The magnetization curve of the spin-(1, ½) Heisenberg dimerized J₁–J₂ chain

Each cell n ∈ ℤ has spins aₙ and bₙ of lengths 1 and ½ (ħ = 1), and

H = H₀ − h Sᶻ_total, with H₀ = Σₙ [aₙ·bₙ + 0.5 bₙ·aₙ₊₁ − aₙ·aₙ₊₁ − bₙ·bₙ₊₁].

Bound M, the ground state's Sᶻ per cell, for h ≥ 0.

Bounds on energies, M and h are rounded outwards (lower ones down, upper ones up). Widths come from the printed bounds.

Let e(h) be the ground-state energy per cell. At h = 1, the translates of

K = 0.55 a₂·b₂ + 0.45 a₃·b₃ + 0.1 b₁·a₂ + 0.4 b₂·a₃ − a₂·a₃ − 1.35 b₁·b₂ + 0.35 b₂·b₃ − 0.4 aᶻ₂ − 0.6 aᶻ₃ − 0.25 bᶻ₁ − 0.4 bᶻ₂ − 0.35 bᶻ₃

add up to H. The lowest sectors of K begin at −2.188 for total Sᶻ = −½ (18 states), −2.807 for ½ (18), −2.803 for 3/2 (12) and −2.676 for 5/2 (5). So e(1) ≥ −2.807.

Below, L ≤ e comes in the same way from clusters of up to nine spins, with optimized weights. These are separate certificates, which are not printed, and L(1) = −2.762 improves on the bound from K. A matrix-product state with ⟨H₀⟩ ≤ ε and magnetization m (both rounded safely) gives e ≤ U = ε − hm, rounded up. Reversing all spins shows that M ≥ 0 for h > 0. A ground state at h is a trial state at h′, so (h′ − h)M ≤ U(h) − L(h′), and the best h′ on each side gives the last column. A cluster certificate proves M = 1.5 for h > 2.251.

h | ε | m | U | L | proved M
0 | −2.2483 | 0.5 | −2.2483 | −2.271 | within ±0.52
0.2 | −2.2483 | 0.5 | −2.3483 | −2.362 | 0.38 to 0.52
0.4 | −2.2483 | 0.5 | −2.4483 | −2.46 | 0.443 to 0.523
0.6 | −2.2483 | 0.5 | −2.5483 | −2.561 | 0.465 to 0.535
0.8 | −2.2483 | 0.5 | −2.6483 | −2.661 | 0.477 to 0.552
1 | −2.2483 | 0.5 | −2.7483 | −2.762 | 0.48 to 0.61
1.2 | −2.1845 | 0.554 | −2.8493 | −2.869 | 0.48 to 0.76
1.4 | −1.9739 | 0.7165 | −2.977 | −3.001 | 0.54 to 0.92
1.6 | −1.7478 | 0.8672 | −3.1353 | −3.16 | 0.67 to 1.04
1.8 | −1.4827 | 1.0231 | −3.3242 | −3.343 | 0.82 to 1.17
2 | −1.1621 | 1.1917 | −3.5455 | −3.558 | 1.01 to 1.33
2.2 | −0.7342 | 1.3949 | −3.8029 | −3.8108 | 1.22 to 1.49
2.4 | −0.5 | 1.5 | −4.1 | −4.1 | 1.5

The trial energy −2.2483 − 0.5h exceeds L(0) by at most 0.0227 and L(1.2) by at most 0.0207, so 0.5 − 0.0227/h ≤ M ≤ 0.5 + 0.0207/(1.2 − h) in between. For 0.25 ≤ h ≤ 0.75, this keeps M within 0.40 to 0.55, where 1/2 is 1/3 of saturation. The trial state at h = 0 has, averaged over n, ⟨aᶻₙ⟩ = 0.866, ⟨bᶻₙ⟩ = −0.366, ⟨aₙ·bₙ⟩ = −0.761, ⟨bₙ·aₙ₊₁⟩ = −0.622, ⟨aₙ·aₙ₊₁⟩ = 0.951 and ⟨bₙ·bₙ₊₁⟩ = 0.226.

At h = 0.6, the rows 0.2 and 1 give (−2.362 + 2.5483)/0.4 ≤ M ≤ (−2.5483 + 2.762)/0.4. That interval depends on the cluster (a run of sites in the order a₁, b₁, a₂, …) as follows.

best of up to three clusters of each length, by the sum of both L | L(0.2) | L(1) | M(0.6) | width, as a part of saturation | time
a₁…b₂ | −2.488 | −2.888 | 0.15 to 0.85 | 47% | 0.04 s
a₁…a₃ | −2.403 | −2.83 | 0.36 to 0.71 | 23% | 0.1 s
a₁…b₃ | −2.402 | −2.803 | 0.36 to 0.64 | 19% | 0.2 s
a₁…a₄ | −2.373 | −2.787 | 0.43 to 0.60 | 11% | 0.6 s
a₁…b₄ | −2.373 | −2.773 | 0.43 to 0.57 | 9.3% | 2 s
first table (up to 9 spins) | −2.362 | −2.762 | 0.465 to 0.535 | 4.7% | 5 s

The rounded table can't prove an exactly flat plateau, but it limits how wide one can be. A state of magnetization M has ⟨H₀⟩ ≥ L + hM for every row of the first table. To be a ground state it must lie at or below every trial energy, which is possible only between the fields listed here for chosen values of M.

M | ⟨H₀⟩ ≥ | lowest h | highest h
0 | −2.271 | 0 | (−2.2483 + 2.271)/0.5 ≤ 0.05
1/2 | −2.26 | 0 | (−1.9739 + 2.26)/(0.7165 − 0.5) ≤ 1.33
1 | −1.543 | (−1.543 + 1.7478)/(1 − 0.8672) ≥ 1.54 | (−1.1621 + 1.543)/(1.1917 − 1) ≤ 1.99